Moment hierarchy for a compass-type model on a bond-depleted checkerboard lattice, K = (−1, −1)

Spins 1/2 with Pauli matrices σ = (X, Y, Z) sit on an infinite checkerboard lattice with 1/2 of its bonds removed. Its 2D cell has four sites (A1, A2, B1, B2), and B2(−1,−1) is B2 shifted by (−1,−1) cells. Each cell's six bonds form two symmetry classes:
class 1, K₁ = −1: x-bonds A1–B2, A2–B1; y-bonds A1–B2(−1,−1), A2–B1(−1,1) (making chains)
class 2, K₂ = −1: x-bond A1–A2(0,−1); y-bond A1–A2 (making chains)
H = Σ K σᵞᵢσᵞⱼ counts each bond once. Here γ is the bond's own axis. Bound the ground-state energy per site, e.

Bounds and proved ranges are rounded outwards (lower ends down, upper ends up), and a tiny safety margin can shift even round values. Gaps and percentages come from the printed numbers.

Let k₁, k₂ be the means of ⟨σᵞσᵞ⟩ over each class. Then e = −k₁ − 0.5 k₂. A symmetry that permutes the bonds' axes permutes X, Y and Z with them, by a rotation that includes time reversal if the permutation is odd. Squares give a first bound. Products are symmetrized, so that anticommuting strings cancel, and a string outside H is bounded by ±1.
Call A1 site 0 and B2, B2(−1,−1), A2(0,−1), A2 sites 1 to 4, with T₁ = X₀X₁+Y₀Y₂ and T₂ = X₀X₃+Y₀Y₄. For V = −2.5 + T₁ + 0.7 T₂,
  0 ≤ V² = 6.25 − 5T₁ − 3.5 T₂ + T₁² + 1.4 T₁T₂ + 0.49 T₂².
On average T₁ = 2k₁, T₂ = 2k₂, T₁² = 2, T₁T₂ ≤ 2 and T₂² = 2, so −10k₁ − 7k₂ ≥ −12.03.
Call B1 site 0 and A2, A2(1,−1) sites 1 to 2, with T₁ = X₀X₁+Y₀Y₂. For V = −1.4 + T₁,
  0 ≤ V² = 1.96 − 2.8 T₁ + T₁².
On average T₁ = 2k₁ and T₁² = 2, so −5.6 k₁ ≥ −3.96.
Multiplying by 1/14 and 5/98 and adding gives e ≥ −1.0614.

Any state bounds e from above. These repeat a unit along the given cell vectors, perhaps with commuting or disjoint gates on top, so that interval arithmetic can evaluate them on the infinite lattice.
optimized unit | repeated by | e ≤
four unentangled spins | (1,0) (0,1) | −0.75 + 10⁻⁶
four spins with 6 commuting gates exp(−iθSᶻSᶻ), one a bond, in local axes | (1,0) (0,1) | −0.8619
one 16-site cluster | (2,0) (0,2) | −0.8511
one 16-site cluster joined by four 4-site gates | (2,1) (0,2) | −0.8735

The matrix ⟨P†Q⟩ over any list of operators is positive semidefinite in every state. A ground state averaged over symmetries keeps its energy, so entries can be equated under translations and 4 point operations, and many vanish or coincide by spin symmetries and time reversal. Optimizing over the remaining entries, or moments, is a semidefinite program, whose dual certificate is verified in interval arithmetic. Lists are centred on A1 and B1, with 1 included, and reach is the sum of an operator's sites' distances from the centre, in bonds. For example, with A1, B2, B2(−1,−1), A2(0,−1) as sites 0 to 3, the matrix's real part includes
P \ Q | X₀ | X₁ | X₃ | iZ₀Y₂
X₀ | 1 | k₁ | k₂ | k₁
X₁ | k₁ | 1 | ⟨X₁X₃⟩ | 0
X₃ | k₂ | ⟨X₁X₃⟩ | 1 | 0
iZ₀Y₂ | k₁ | 0 | 0 | 1

rung | operators added (how many at each centre) | moments | e ≥ | relative gap to −0.8735 | uncertified k₁, k₂ | seconds
1 | X, Y, Z to reach 1 (15+9); H's own bond strings to reach 1 (4+2) | 3 | −1.0607 | 21% | 0.71, 0.71 | <0.1
2 | X, Y, Z to reach 8 (717+687); H's own bond strings to reach 13 (228+222) | 851 | −1.0607 | 21% | 0.71, 0.71 | 4
3 | other Pauli strings on bonds to reach 15 (2560+2368) | 859 | −0.9538 | 9.2% | 0.66, 0.59 | 4
4 | products of spins two steps apart to reach 4 (324+243) | 1270 | −0.9402 | 7.6% | 0.65, 0.58 | 6
5 | three-spin products to reach 5 (540+351) | 1341 | −0.9142 | 4.7% | 0.62, 0.58 | 6
6 | H's own bond strings to reach 15 (320+296); products of spins two steps apart to reach 10 (2754+2439); three-spin products to reach 11 (3402+2349) | 2916 | −0.9106 | 4.2% | 0.62, 0.58 | 59
Three-spin products live on connected triples.

Starting from rung 5's −0.9142, each group of operators is either dropped or extended by one shell, and the extensions' gains were used to choose rung 6:
operators | e ≥ if dropped | next reach (how many) | moments | e ≥ if extended
X, Y, Z | −0.9157 | not run | – | –
H's own bond strings | −0.9180 | 15 (320+296) | 1734 | −0.9140
other Pauli strings on bonds | −0.9157 | not run | – | –
products of spins two steps apart | −0.9188 | 6 (864+621) | 1492 | −0.9124
three-spin products | −0.9402 | 6 (972+729) | 1576 | −0.9126
Dropping three-spin products costs most, 0.026 or 64% of that rung's gap. Of the extensions that were run, that of products of spins two steps apart gains most, 0.0018 or 4.4% of that rung's gap. Adding other Pauli strings on bonds gained 0.1069 at first, but only 0.0015 of that is lost by dropping them now.

Rung 6 raises the −1.0614 worked out above to −0.9106, with a separate certificate that isn't printed. So −0.9106 ≤ e ≤ −0.8735, which is 0.1235 to 0.1606 below the unentangled state's −0.75. Diagonalizing 16 sites with periods (2,0) (0,2) gives an uncertified −0.9041. Minimizing and maximizing a mean under rung 5 and e ≤ −0.8735 bounds it too.
symmetry-averaged mean | rung 6, uncertified | best trial state | proved range
k₁ | 0.622 | 0.598 | 0.557 to 0.646
k₂ | 0.578 | 0.552 | 0.455 to 0.633

At other values of K₂, rung 5 and a state with commuting gates, its repeating unit and angles chosen afresh for each row, give these bounds, beside the rung's uncertified means:
K₂ | e ≥ | e ≤ | relative gap | k₁ | k₂
−1.75 | −1.1358 | −1.0703 | 6.1% | 0.61 | 0.60
−1.5 | −1.0611 | −0.9994 | 6.2% | 0.62 | 0.59
−1.25 | −0.9872 | −0.9298 | 6.2% | 0.62 | 0.59
−0.75 | −0.8425 | −0.7963 | 5.8% | 0.63 | 0.57
−0.5 | −0.7726 | −0.7340 | 5.3% | 0.64 | 0.55
0 | −0.6482 | −0.6249 | 3.7% | 0.65 | 0.00